Temple's bound by hand for the lowest Pᵉ level of charges −3, −1, +9 with masses 2, 1, ∞

Particles 1, 2 and 3 have charges −3, −1, +9 and masses 2, 1, ∞, and move in continuous space. With ħ = 1,
H = p₁²/4 + p₂²/2 − 27/r₁ − 9/r₂ + 3/r₁₂,
where r₁ and r₂ are measured from particle 3.
The Pᵉ sector has L = 1 and even parity. It has no s orbitals, so its continuum starts at E∞ = −182.25, the 2p energy of the pair (1, 3). Enclose its lowest level E₁ with a single exponential, relative to the binding energy B = E∞ − E₁.

Bounds are rounded outwards (lower ones down, upper ones up). Gaps and the final percentages come from the printed numbers.

The next level. Removing the positive term 3/r₁₂ lowers the first levels to −192.375 (2p2p), −186.75 (2p3p), −184.7812… (2p4p) and −183.87 (2p5p). On 2p2p, 2p3p and 2p4p, r₁₂ has the matrix D ≈ [0.564658, −0.194412, −0.0810234; −0.194412, 1.39296, −0.416689; −0.0810234, −0.416689, 2.55785], and by Cauchy–Schwarz 1/r₁₂ is at least the operator that is D⁻¹ on them and 0 elsewhere (Bazley's projection). Adding 3D⁻¹ to their energies gives [−186.7100, 0.8876, 0.3240; 0.8876, −184.3469, 0.4196; 0.3240, 0.4196, −183.5297], with eigenvalues −187.015, −184.351 and −183.220. 2p5p and the higher states stay put, so, rounding down, E₂ ≥ −184.36. With no level in between, (H − E₁)(H + 184.36) ≥ 0, which is Temple's E₁ ≥ ⟨H⟩ − σ²/(−184.36 − ⟨H⟩) for a state with ⟨H⟩ < −184.36 and variance σ².

An uncorrelated function. Take φ = A exp(−27r₁ − 3r₂), with wⱼ = xⱼ + iyⱼ, A = w₁z₂ − z₁w₂ and θᵢ the angle at particle i:
Hφ/φ = −186.75 − 3/r₂ + 3/r₁₂.
Here ⟨1/r₂⟩ = 1.5 and ⟨1/r₁₂⟩ = 1.482435, so ⟨H⟩ ≈ −186.75000 − 4.50000 + 4.44731 = −186.80269, which rounds up to −186.8026. Also ⟨1/r₁₂²⟩ ≈ 2.9027, ⟨1/r₂²⟩ = 3 and ⟨1/(r₂r₁₂)⟩ = 2.918025. The covariances of 1/r₂ and 1/r₁₂ are
[0.7500, 0.6944; 0.6944, 0.7051].
Weighted by the coefficients in Hφ/φ, the diagonal gives 6.750 + 6.346 and the cross terms −12.499, so σ² ≈ 0.597. Subtracting 0.597/2.4426 gives −187.048 ≤ E₁ ≤ −186.8026.

A correlated function. Take φ = A exp(−27r₁ − 3r₂ + 0.05r₁₂):
Hφ/φ ≈ −186.75188 − 3/r₂ + 2.85/r₁₂ + 0.675 cos θ₁ + 0.15 cos θ₂.
Here ⟨1/r₂⟩ ≈ 1.4753, ⟨1/r₁₂⟩ ≈ 1.4580, ⟨cos θ₁⟩ ≈ 0.10985 and ⟨cos θ₂⟩ ≈ 0.98866, so ⟨H⟩ ≈ −186.75188 − 4.42590 + 4.15530 + 0.07415 + 0.14830 = −186.80003, which rounds up to −186.800. The covariances of 1/r₂, 1/r₁₂, cos θ₁ and cos θ₂ are
[0.72595, 0.67285, 0.049841, −0.013822; 0.67285, 0.68229, −0.0014605, −0.013145; 0.049841, −0.0014605, 0.19814, −9.7370e-4; −0.013822, −0.013145, −9.7370e-4, 6.9159e-4].
Weighted by the coefficients in Hφ/φ, the diagonal gives 6.53355 + 5.54190 + 0.09028 + 0.00002 and the cross terms −11.71221, so σ² ≈ 0.4535. Subtracting 0.4535/2.44 gives −186.986 ≤ E₁ ≤ −186.800.

For scale, a separate calculation with 111 Hylleraas terms gives −186.807434 ≤ E₁ ≤ −186.807423, whose upper end gives B ≈ 4.56. These are several choices of exp(−αr₁ − βr₂ + γr₁₂), some tuned on a coarse grid:
choice | α, β, γ | E₁ ≤ | σ² | E₁ ≥ | gap/B
hydrogenic | 27, 4.5, 0 | −185.794 | 13.42 | −195.16 | 2.1
tuned for ⟨H⟩ at γ = 0 | 27, 3, 0 | −186.8026 | 0.597 | −187.048 | 0.054
tuned for Temple at γ = 0 | 27, 3, 0 | −186.8026 | 0.597 | −187.048 | 0.054
tuned for ⟨H⟩ | 27, 3.2, 0.1 | −186.803 | 0.4813 | −187.001 | 0.043
tuned for Temple | 27, 3, 0.05 | −186.800 | 0.4535 | −186.986 | 0.041
exact cusps | 27, 4.5, 1 | −186.481 | 35.4 | −203.2 | 3.7

One more term, ψ = (1 + t f) A exp(−27r₁ − 3r₂ + 0.05r₁₂), with t chosen for the lower bound:
f | t | E₁ ≤ | σ² | E₁ ≥ | gap/B
r₂² | 0.22 | −186.71326 | 0.6043 | −186.971 | 0.057
The table leaves out f = r₁₂, r₁₂², r₁r₂ cos θ₃, (r₁ − r₂)², r₁r₂, r₁, r₂ and (r₁₂ − r₂), each of which removes under 3% of the lower bound's error. For f = r₂², in Lehmann's form, E₁ ≥ −184.36 + ‖(H + 184.36)ψ‖²/⟨ψ|H + 184.36|ψ⟩ ≈ −184.36 − (6.407 + 10.23t + 4.660t²)/(2.440 + 4.051t + 1.491t²), which at t = 0.22 is at least −186.971.

Measured from −186.807423, that function's upper bound is 2.1% of B higher and its lower bound 3.6% lower, against 120% without repulsion. Bazley's small matrix itself gives E₁ ≥ −187.02, which is 4.7% lower.